Is there a gap in a qutrit chain with the moves 01 ↔ 02, 10 ↔ 20 and 11 ↔ 21 ↔ 22?

Each site of an infinite chain has the states |0⟩, |1⟩, |2⟩, and H = Σhᵢ, where hᵢ acts on 2 consecutive sites as P₁ + P₂ + P₃ + (1/2)P₄, with orthogonal projectors on
P₁: 2|01⟩ − |02⟩
P₂: |10⟩ − 2|20⟩
P₃: |11⟩ − 2|21⟩ − |22⟩
P₄: |12⟩
Bound Δ, the infimum of the positive spectrum over all finite defects and domain walls between zero-energy states.

All bounds are rounded outwards (lower ones down, upper ones up). The percentage width comes from the printed bounds, as does the percentage after “at least”, which is rounded down.

The moves conserve the count N(1) + N(2). Up to period 3, the repeating pattern on which no term acts is 0.

Upper bounds. H maps a finite defect in such patterns only to other shapes and positions of it, and any positive level among these is at least Δ. A search of hundreds of defects for low levels gave these examples:
- …000 101 000…, …000 201 000…, …000 102 000… and …000 202 000… form a closed class, which stays in place. On it 5H = [[10,−4,−4,0], [−4,10,0,−4], [−4,0,10,−4], [0,−4,−4,10]]. Here the lowest level is 2/5.
- …000 11 000…, …000 21 000…, …000 22 000… and …000 12 000… form a closed class, which stays in place. On it 30H = [[35,−22,−5,−12], [−22,32,−2,0], [−5,−2,35,−12], [−12,0,−12,63]]. Here the lowest level is at most 0.2748, a root of 150x⁴ − 825x³ + 1515x² − 1034x + 186.
- …000 1 000… and …000 2 000… form a closed class, which stays in place. On it 5H = [[5,−4], [−4,5]]. Here the lowest level is 1/5.

On 3 sites, h₁+h₂ splits the strings on which it acts into connected classes:
001 002 (and 1 more with this spectrum): [[4,−2], [−2,1]]/5, eigenvalues 0, 1
010 020: [[5,−4], [−4,5]]/5, eigenvalues 1/5, 9/5
011 012 021 022: [[29,0,−22,−5], [0,39,0,−12], [−22,0,26,10], [−5,−12,10,11]]/30, characteristic polynomial 300x⁴ − 1050x³ + 1060x² − 255x + 9, eigenvalues 0.0425, 0.284, 1.41, 1.77
101 102 201 202: [[5,−2,−2,0], [−2,2,0,−2], [−2,0,8,−2], [0,−2,−2,5]]/5, eigenvalues 0, 1 (×2), 2
110 120 210 220: [[11,−12,−10,−5], [−12,39,0,0], [−10,0,26,−2], [−5,0,−2,29]]/30, characteristic polynomial (x − 1)(60x³ − 150x² + 94x − 5), eigenvalues 0.0585, 0.963, 1, 1.48
111 112 121 122 211 212 221 222: [[2,0,−2,−1,−2,0,−1,0], [0,4,0,0,0,−2,0,−1], [−2,0,7,2,0,0,0,0], [−1,0,2,4,0,0,0,0], [−2,0,0,0,5,0,0,−1], [0,−2,0,0,0,7,0,2], [−1,0,0,0,0,0,5,2], [0,−1,0,0,−1,2,2,2]]/6, characteristic polynomial (2x − 1)²(72x³ − 180x² + 112x − 5)², eigenvalues 0.0483 (×2), 1/2 (×2), 0.970 (×2), 1.48 (×2)

Lower bounds. Let εₘ be the least nonzero level of m consecutive terms with open ends. Terms more than 1 apart commute, so their products are ≥ 0, and ‖h‖ ≤ 1. Squaring the block and adding its translates, as Knabe did, then gives Δ ≥ (mεₘ − 1)/(m − 1), which no length below makes positive. More flexibly, a semidefinite program makes Σᵢⱼhᵢhⱼ/(m − |i − j|) − γΣhᵢ/m + Y⊗1 − 1⊗Y ≥ 0 on the block, where Y acts on the excited states of m − 1 terms, within each class of strings that they connect. Over all translates Y cancels and only distant products are missing, so H² ≥ γH and Δ ≥ γ.
m | largest matrix | εₘ ≥ | in the class of | unknowns in Y | γ | seconds
2 | 8 | 0.0424 | 011 | 4 | fails (≈ −0.59) | 0.03
3 | 16 | 0.0424 | 0011 | 67 | 0.199999 | 0.09
4 | 32 | 0.0424 | 00011 | – | not run | 0.03
5 | 64 | 0.0424 | 000011 | – | not run | 0.08
6 | 128 | 0.0424 | 0000011 | – | not run | 0.2
7 | 256 | 0.0424 | 00000011 | – | not run | 0.7

What mattered at m = 3. Each version of that inequality is limited by a worst block state (uncertified), whose products at distance 0, 1, … add up to about the best γ, in units of its energy. With Y = 0 it has ≈0, 42, 58% of its energy on successive terms (averaged over degenerate states), whereas Y forces equal shares.
version | % of its energy in the leading parts of h | products by distance | γ
Y = 0 | P₄: 43, P₁: 42, P₃: 15 | 0.786, −1.093, ≈0 | none
no products beyond distance 1 | P₄: 76, P₃: 24 | 0.621, −0.499 | 0.121
full | P₁: 50, P₂: 50 | 1.000, −0.800, ≈0 | 0.199999

So 0.199999 ≤ Δ ≤ 1/5, a width of under 0.001% of the upper bound. The level ε₇ ≤ 0.0425, with ≈0, ≈0, ≈0, ≈0, ≈0, 35, 65% of its energy on successive terms (averaged over its degenerate states), lies at least 78% below Δ: the ends put it inside the bulk gap.